Is there a complete gap above band 2 of a square lattice with plane group p4gm?

An atom in the infinite continuum has H = −∇² + V with

V = 6 (sin 3x sin 2y − sin 2x sin 3y).

Lengths are in units of a/2π and energies of (2πħ/a)²/2m, for a square of side a. Reciprocal vectors G = (h, j) have integer entries, and |G|² = h² + j². Bound Δ = min E₃(k) − max E₂(k), over the whole Brillouin zone of the primitive cell.

Bounds are rounded outwards (lower ones down, upper ones up), and squared distances are rounded up. Percentages and bounds on Δ come from the printed numbers, unless marked “before rounding” or “by slope”.

Term by term V ≥ −(6×2) = −12, and subdividing the cell proves V ≥ v = −10.9.

Symmetry and time reversal leave 1/8 of the zone, a triangle with corners Γ = (0, 0), X = (1/2, 0) and M = (1/2, 1/2), where |k|² ≤ 1/2. Plane waves up to a cutoff give upper bounds. On the rest H(k) ≥ d(G) = (|G| − |k|max)² − 10.9. If every d exceeds −0.7, subtracting Σ V|G⟩⟨G|V/(d + 0.7) over them (Schur) gives a lower matrix, whose levels below −0.7 are lower bounds at every k. Where a coarse search puts the edges, the two matrices give:

G² up to | waves | least d | E₂ at Γ | E₃ at M
2 | 9 | (√4 − 0.707)² − 10.9 ≈ −9.2 | ≤ 1.001, no lower bound | ≤ 0.501, no lower bound
5 | 21 | (√8 − 0.707)² − 10.9 ≈ −6.4 | ≤ 0.562, no lower bound | ≤ 0.501, no lower bound
13 | 45 | (√16 − 0.707)² − 10.9 ≈ −0.1 | [−8.893, −0.532] | [−8.483, −0.312]
29 | 97 | (√32 − 0.707)² − 10.9 ≈ 13.6 | [−1.417, −1.315] | [−0.979, −0.851]
53 | 177 | (√58 − 0.707)² − 10.9 ≈ 36.8 | [−1.3725, −1.3633] | [−0.9193, −0.9144]
90 | 293 | (√97 − 0.707)² − 10.9 ≈ 72.7 | [−1.369439, −1.369353] | [−0.917688, −0.917611]

With 293 waves, the symmetry points and corners show that Δ ≤ −0.917 + 1.37 = 0.453:

k | levels for V = 0 | lower bands, roughly | E₂ | E₃
Γ | 0, 1 (×4) | −1.61 | [−1.370, −1.369] | [−0.839, −0.838]
X | 1/4 (×2), 5/4 (×4) | −1.50 | [−1.501, −1.500] | [−0.834, −0.833]
M | 1/2 (×4) | −1.48 | [−1.479, −1.477] | [−0.918, −0.917]

In between, use that H(k) − |k|² is affine in k. Cut the domain into six cells and freeze the two lowest states of each centre. Their top Ritz value is at least E₂ and convex in k, so the corners prove E₂ ≤ −1.362:

corners | top Ritz value there
Γ, (1/8, 0), (1/16, 1/16) | −1.362, −1.372, −1.371
(1/16, 1/16), (1/8, 0), (1/8, 1/8) | −1.371, −1.372, −1.382
(1/8, 0), (1/4, 0), (1/8, 1/8) | −1.374, −1.396, −1.374
(1/8, 1/8), (1/4, 0), (1/4, 1/4) | −1.378, −1.383, −1.409
(1/4, 0), X, (1/4, 1/4) | −1.394, −1.458, −1.378
(1/4, 1/4), X, M | −1.394, −1.418, −1.388

For E₃, cut the domain afresh, and in each cell add to the lower matrix a large multiple of the projector on the centre's two lowest states. That has rank two, so the least eigenvalue μ is still at most E₃. For any point c, μ − |k − c|² is concave in k, so its least value at the corners bounds the whole cell. With rounded entries this gives E₃ ≥ −0.931:

corners | μ there | c | squared distance to c | least difference
Γ, (1/4, 0), (1/4, 1/4) | −0.865, −0.849, −0.884 | (0.14, 0.14) | 0.040, 0.032, 0.025 | −0.909
(1/4, 0), X, (1/4, 1/4) | −0.845, −0.852, −0.908 | (0.32, 0.18) | 0.038, 0.065, 0.010 | −0.918
(1/4, 1/4), X, (1/2, 1/4) | −0.909, −0.850, −0.886 | (0.33, 0.2) | 0.009, 0.069, 0.032 | −0.919
(1/4, 1/4), (1/2, 1/4), (3/8, 3/8) | −0.884, −0.892, −0.911 | (0.39, 0.34) | 0.028, 0.021, 0.002 | −0.913
(3/8, 3/8), (1/2, 1/4), (1/2, 3/8) | −0.916, −0.885, −0.910 | (0.41, 0.38) | 0.002, 0.025, 0.009 | −0.919
(3/8, 3/8), (1/2, 3/8), M | −0.908, −0.911, −0.927 | (0.48, 0.48) | 0.023, 0.012, 0.001 | −0.931

Conversely, E₂ ≥ −1.369439 at Γ and E₃ ≤ −0.917611 at M, so Δ ≤ 0.451828. The slack is the distance to that, as a share of its size. Now bisect the worst cell repeatedly, each half keeping its parent's bound if that is better. Here the corner values and distances aren't rounded. For comparison, the last column uses only that √(E + 10.9) has slope at most 1 in k, with at least as many cells.

cells | max E₂ ≤ | min E₃ ≥ | Δ ≥ | slack | time | Δ ≥, by slope
1 + 1 | −1.195 | −1.091 | 0.104 | 77% | 69 ms | −4.081
6 + 6 | −1.362 | −0.928 | 0.434 | 3.9% | 0.5 s | −1.709
24 + 24 | −1.36935 | −0.91769 | 0.45166 | 0.037% | 2.1 s | −0.574

So 0.45166 ≤ Δ ≤ 0.451828, and the gap is complete. Before rounding, the cutoff's uncertainty in the two levels behind the upper bound makes up nearly all of this interval. Discarding the cells whose bounds rule them out puts the maximum within 0.032 of Γ and the minimum within 0.063 of M, up to symmetry, so the gap is indirect.

The same proof at other depths gives:

V scaled by | max E₂ | min E₃ | Δ
0.25 | [0.841, 0.842] | [0.427, 0.429] | [−0.415, −0.412]
0.5 | [0.376, 0.377] | [0.206, 0.207] | [−0.171, −0.169]
0.75 | [−0.373, −0.372] | [−0.199, −0.198] | [0.173, 0.175]
1 | [−1.369439, −1.36935] | [−0.91769, −0.917611] | [0.45166, 0.451828]

The gap opens between 0.5 and 0.75 times this depth.